Certifying the spin gap of a nine-site piece of the triangular lattice in the Hubbard model

The sites, with one orbital each, lie on a triangular grid:

 1   2   3   4
   5       6
     7   8
       9

The 12 nearest-neighbour bonds are 1–2–3–4, 7–8–9, 1–5, 2–5, 3–6, 4–6, 5–7, 6–8 and 7–9. The Hamiltonian is H = −t Σ hᵢⱼ + U Σ nᵢ↑nᵢ↓, where hᵢⱼ = Σσ (c†ᵢσ cⱼσ + h.c.) hops along a bond. Here t = −1 and U = 2, so energies are in units of |t|.

For seven electrons in this finite lattice model, E(S) is the lowest energy with total spin S. Which spin lies lowest, and by how much?

Bounds are rounded outwards (lower ones down, upper ones up). Gaps and percentages come from the rounded numbers.

The one-electron levels are −2, −1.532 (twice), −0.732, −0.347 (twice), 1.879 (twice) and 2.732, so seven free electrons leave an open shell, with one in the orbital at −0.732. Site by site, the frontier orbital is (0.51, −0.19, −0.19, 0.51, −0.19, −0.19, −0.19, −0.19, 0.51) at −0.732.

S | multiplets | free electrons | E(S) ≤ (numerical eigenvector)
1/2 | 6,048 | −10.86 | −8.785
3/2 | 3,780 | −9.68 | −7.984
5/2 | 720 | −8.49 | −7.390
7/2 | 36 | −4.61 | −4.611

The trial states suggest Δ = E(3/2) − E(1/2) ≈ 0.801, but a positive lower bound on Δ needs a lower bound on E(3/2) above −8.785. We minimize ⟨H⟩ over moments for which ⟨A†B⟩ is a positive semidefinite matrix, and verify the dual solution in interval arithmetic. The sector enters as ⟨A†Z⟩ = 0 for Z = Σnᵢ − 7 and the total Sᶻ − S and S⁺, which annihilate a multiplet's top state. Moments are averaged over the six permutations of the sites that preserve H. Rung 0 draws A and B from 1, cᵢσ, nᵢ, nᵢ↑nᵢ↓, cᵢ↑cᵢ↓ and the spins Sᵢ, and each later rung adds a family, all together with adjoints, spin-rotated images and i ↔ j.

rung | added | moments | seconds | E(1/2) ≥ | E(3/2) ≥ | Δ ≥ | Δ ≤
0 | – | 98 and 98 | 0.09 | −10.861 | −9.676 | −0.891 | 2.877
1 | nᵢ↓cᵢ↑ on the 9 sites | 138 and 138 | 0.1 | −9.327 | −8.758 | 0.027 | 1.343
2 | Sᶻᵢcⱼ↑ + S⁻ᵢcⱼ↓ on the 12 bonds | 346 and 346 | 0.5 | −8.983 | −8.401 | 0.384 | 0.999
3 | Sᶻᵢcₖ↑ + S⁻ᵢcₖ↓ on the 12 pairs i, k two bonds apart | 725 and 725 | 2.0 | −8.922 | −8.340 | 0.445 | 0.938
4 | nᵢcⱼ↑ on the 12 bonds | 1166 and 1166 | 8.1 | −8.896 | −8.278 | 0.507 | 0.912
5 | c†c and cc on all 36 pairs (the D, Q and G conditions) | 1810 and 1810 | 19 | −8.859 | −8.097 | 0.688 | 0.875
6 | c†ⱼ↓cᵢ↑cᵢ↓ on the 12 bonds | 2316 and 2316 | 23 | −8.841 | −8.080 | 0.705 | 0.857

Rung 1 is the first to prove Δ > 0, and the last bracket is 19% as wide as the expected gap. For the other spins, rung 1 without the condition on S⁺ gives E(S) ≥ −7.589 for all S ≥ 5/2. So the ground state is a doublet, and these bounds put every other spin at least 0.705 higher. The differences of each rung's two lower bounds, 0.569, 0.582, 0.582, 0.618, 0.762 and 0.761 from rung 1 on, are only estimates. At rung 5, a rotation-invariant mixture with only ⟨S²⟩ ≥ 15/4 has 792 moments and gives E(3/2) ≥ −8.479, a loss of 0.382. Keeping Sᶻ = 3/2 but dropping the condition on S⁺ gives −8.098, a loss of 0.001.

Some uncertified moments at rung 6, beside the symmetry-averaged trial states', are:

moment | S = 1/2, optimum | S = 1/2, trial | S = 3/2, optimum | S = 3/2, trial
⟨Sᶻ₁⟩ | 0.162 | 0.169 | 0.253 | 0.251
⟨Sᶻ₂⟩ | 0.002 | −0.001 | 0.124 | 0.124
⟨h₁₂⟩ | −0.823 | −0.832 | −0.692 | −0.698
⟨h₂₃⟩ | −1.315 | −1.336 | −0.976 | −0.979
⟨h₂₅⟩ | −0.474 | −0.457 | −0.699 | −0.708
electrons per orbital at −2.000 | 1.937 | 1.943 | 1.906 | 1.901
electrons per orbital at −1.532 | 1.884 | 1.903 | 1.451 | 1.467
electrons per orbital at −0.732 | 0.996 | 1.008 | 0.954 | 0.934
electrons per orbital at −0.347 | 0.115 | 0.088 | 0.577 | 0.583
electrons per orbital at 1.879 | 0.023 | 0.022 | 0.031 | 0.022

For other values of U the first rungs give these lower bounds on Δ.

U | E(1/2) ≤ | E(3/2) ≤ | difference | rung 1 | rung 2 | rung 3 | rung 4 | rung 5 | rung 6
−8 | −28.691 | −22.786 | 5.905 | 4.436 | 4.810 | 4.916 | 5.224 | 5.447 | 5.589
−2 | −14.088 | −12.323 | 1.765 | 1.081 | 1.254 | 1.297 | 1.479 | 1.674 | 1.699
1 | −9.692 | −8.714 | 0.978 | 0.558 | 0.725 | 0.766 | 0.806 | 0.945 | 0.952
4 | −7.562 | −7.014 | 0.548 | −0.735 | −0.051 | 0.011 | 0.102 | 0.251 | 0.285
8 | −6.388 | −6.094 | 0.294 | −1.474 | −0.445 | −0.384 | −0.263 | −0.189 | −0.128
16 | −5.607 | −5.488 | 0.119 | −1.930 | −0.707 | −0.627 | −0.464 | −0.424 | −0.344